A Jastrow factor for the transverse-field Ising model on a triangle with a tail

Each site has a spin ½ with Pauli matrices X, Y, Z, and a string is a product of these. Enclose the lowest eigenvalue E₀ of
  (a) H = Z₁Z₂ + Z₁Z₃ + Z₂Z₃ + Z₃Z₄ − 2X₁ − 2X₂ − 2X₃ − 2X₄
  (b) H = Z₁Z₂ + Z₁Z₃ + Z₂Z₃ + Z₃Z₄ − 3X₁ − 3X₂ − 3X₃ − 3X₄
  (c) H = −2Z₁Z₂ − 2Z₁Z₃ − 2Z₂Z₃ − 2Z₃Z₄ − 5X₁ − 5X₂ − X₃ − X₄

Bounds are rounded outwards (lower ones down, upper ones up). Percentages come from the rounded numbers as printed.

(a) Call a bond broken if its ZZ term is positive, and let ψ be the product of a factor x for each broken bond. No off-diagonal element of H is positive, so the least value of Hψ/ψ is a lower bound (Barta). Flipping a spin multiplies ψ by x for each of its bonds that breaks, and by 1/x for each that heals. Divide the size of each ZZ coupling into shares for its first and second site. Then Hψ/ψ is a sum over sites of a field term, the coefficient of X times those factors, and a bond term, the shares of the broken bonds minus those of the others. Each site can be minimized separately. Take
bond | x | shares of its two sites
1–2 | 3/4 | 1/2, 1/2
1–3 | 4/5 | 1/2, 1/2
2–3 | 4/5 | 1/2, 1/2
3–4 | 3/4 | 1/2, 1/2
Each line names a site's bonds, and gives its field term plus its bond term for every pattern, in binary order with 1 for broken (00, 01, 10, 11 for two bonds):
  sites 1 (1–2, 1–3) and 2 (1–2, 2–3), x = (3/4, 4/5), shares (1/2, 1/2): −6/5 − 1, −15/8, −32/15, −10/3 + 1; least −7/3
  site 3 (1–3, 2–3, 3–4), x = (4/5, 4/5, 3/4), shares (1/2, 1/2, 1/2): −24/25 − 3/2, −128/75 − 1/2, −3/2 − 1/2, −8/3 + 1/2, −3/2 − 1/2, −8/3 + 1/2, −75/32 + 1/2, −25/6 + 3/2; least −8/3
  site 4 (3–4), x = (3/4), shares (1/2): −3/2 − 1/2, −8/3 + 1/2; least −13/6
So E₀ ≥ −7/3 − 7/3 − 8/3 − 13/6 = −19/2 = −9.5.

For an upper bound, start from the state with X₁ = X₂ = X₃ = X₄ = 1. With c = cos θ and s = sin θ, U = exp(iθG/2) has U†PU = cP + i·sPG if P anticommutes with G. Apply U in turn for
  G = Y₂Z₃, c₁ = 24/25, s₁ = −7/25
  G = Z₃Y₄, c₂ = 24/25, s₂ = −7/25
  G = Z₁Y₂, c₃ = 40/41, s₃ = −9/41
Only products of the fixed strings have nonzero means in the starting state, so ⟨Z₁Z₂⟩ = c₁s₃ = −216/1025, ⟨Z₁Z₃⟩ = 0, ⟨Z₂Z₃⟩ = s₁c₃ = −56/205, ⟨Z₃Z₄⟩ = s₂ = −7/25, ⟨X₁⟩ = c₃ = 40/41, ⟨X₂⟩ = c₁c₃ = 192/205, ⟨X₃⟩ = c₁c₂ = 576/625, ⟨X₄⟩ = c₂ = 24/25. This gives ⟨H⟩ = −216/1025 − 56/205 − 7/25 − 2·(40/41) − 2·(192/205) − 2·(576/625) − 2·(24/25) ≤ −8.3514.

Hence −9.5 ≤ E₀ ≤ −8.3514, a gap of 14% of the trial energy's depth below the spectrum's mean (at 0). Numerically (uncertified) E₀ ≈ −8.4188, so the lower bound has 94% of the slack.

(b) Take
bond | x | shares of its two sites
1–2 | 4/5 | 1/2, 1/2
1–3 | 7/8 | 1/2, 1/2
2–3 | 7/8 | 1/2, 1/2
3–4 | 4/5 | 1/2, 1/2
The site terms are
  sites 1 (1–2, 1–3) and 2 (1–2, 2–3), x = (4/5, 7/8), shares (1/2, 1/2): −21/10 − 1, −96/35, −105/32, −30/7 + 1; least −23/7
  site 3 (1–3, 2–3, 3–4), x = (7/8, 7/8, 4/5), shares (1/2, 1/2, 1/2): −147/80 − 3/2, −735/256 − 1/2, −12/5 − 1/2, −15/4 + 1/2, −12/5 − 1/2, −15/4 + 1/2, −768/245 + 1/2, −240/49 + 3/2; least −333/98
  site 4 (3–4), x = (4/5), shares (1/2): −12/5 − 1/2, −15/4 + 1/2; least −13/4
So E₀ ≥ −23/7 − 23/7 − 333/98 − 13/4 = −2591/196 ≥ −13.2194.

For an upper bound, take these blocks side by side (unnormalized, with Z = 1 on ↑):
  3|↑↑↑⟩ + 4|↑↑↓⟩ + 4|↑↓↑⟩ + 4|↑↓↓⟩ + 4|↓↑↑⟩ + 4|↓↑↓⟩ + 4|↓↓↑⟩ + 3|↓↓↓⟩ on sites 1, 2 and 3, with ⟨X₁⟩ = ⟨X₂⟩ = ⟨X₃⟩ = 56/57, ⟨Z₃⟩ = 0, ⟨Z₁Z₂⟩ = ⟨Z₁Z₃⟩ = ⟨Z₂Z₃⟩ = −7/57
  |↑⟩ + |↓⟩ on site 4, with ⟨X₄⟩ = 1, ⟨Z₄⟩ = 0
A term's mean is the product of its parts' means in the blocks. This gives ⟨H⟩ = −7/57 − 7/57 − 7/57 − 3·(56/57) − 3·(56/57) − 3·(56/57) − 3 = −232/19 ≤ −12.2105.

Hence −13.2194 ≤ E₀ ≤ −12.2105, a gap of 8.3% of the trial energy's depth below the spectrum's mean (at 0). Numerically E₀ ≈ −12.2954, so the lower bound has 92% of the slack.

(c) Take
bond | x | shares of its two sites
1–2 | 3/4 | 1, 1
1–3 | 3/4 | 2, 0
2–3 | 3/4 | 7/4, 1/4
3–4 | 1/2 | 5/4, 3/4
The site terms are
  site 1 (1–2, 1–3), x = (3/4, 3/4), shares (1, 2): −45/16 − 3, −5 + 1, −5 − 1, −80/9 + 3; least −6
  site 2 (1–2, 2–3), x = (3/4, 3/4), shares (1, 7/4): −45/16 − 11/4, −5 + 3/4, −5 − 3/4, −80/9 + 11/4; least −221/36
  site 3 (1–3, 2–3, 3–4), x = (3/4, 3/4, 1/2), shares (0, 1/4, 5/4): −9/32 − 3/2, −9/8 + 1, −1/2 − 1, −2 + 3/2, −1/2 − 3/2, −2 + 1, −8/9 − 1, −32/9 + 3/2; least −37/18
  site 4 (3–4), x = (1/2), shares (3/4): −1/2 − 3/4, −2 + 3/4; least −5/4
So E₀ ≥ −6 − 221/36 − 37/18 − 5/4 = −139/9 ≥ −15.4445.

For an upper bound, start from the state with X₁ = X₂ = X₃ = X₄ = 1. Apply U in turn for
  G = Z₃Y₄, c₁ = 21/29, s₁ = 20/29
  G = Y₂Z₃, c₂ = 24/25, s₂ = 7/25
  G = Y₁Z₃, c₃ = 12/13, s₃ = 5/13
  G = Z₁Y₂, c₄ = 40/41, s₄ = 9/41
Then ⟨Z₁Z₂⟩ = s₂s₃c₄ + c₂s₄ = 4208/13325, ⟨Z₁Z₃⟩ = s₃ = 5/13, ⟨Z₂Z₃⟩ = s₂c₄ + c₂s₃s₄ = 944/2665, ⟨Z₃Z₄⟩ = s₁ = 20/29, ⟨X₁⟩ = c₃c₄ = 480/533, ⟨X₂⟩ = c₂c₄ − s₂s₃s₄ = 2433/2665, ⟨X₃⟩ = c₁c₂c₃ = 6048/9425, ⟨X₄⟩ = c₁ = 21/29. This gives ⟨H⟩ = −2·(4208/13325) − 2·(5/13) − 2·(944/2665) − 2·(20/29) − 5·(480/533) − 5·(2433/2665) − 6048/9425 − 21/29 ≤ −13.9219.

Hence −15.4445 ≤ E₀ ≤ −13.9219, a gap of 11% of the trial energy's depth below the spectrum's mean (at 0). Numerically E₀ ≈ −13.9750, so the lower bound has 97% of the slack.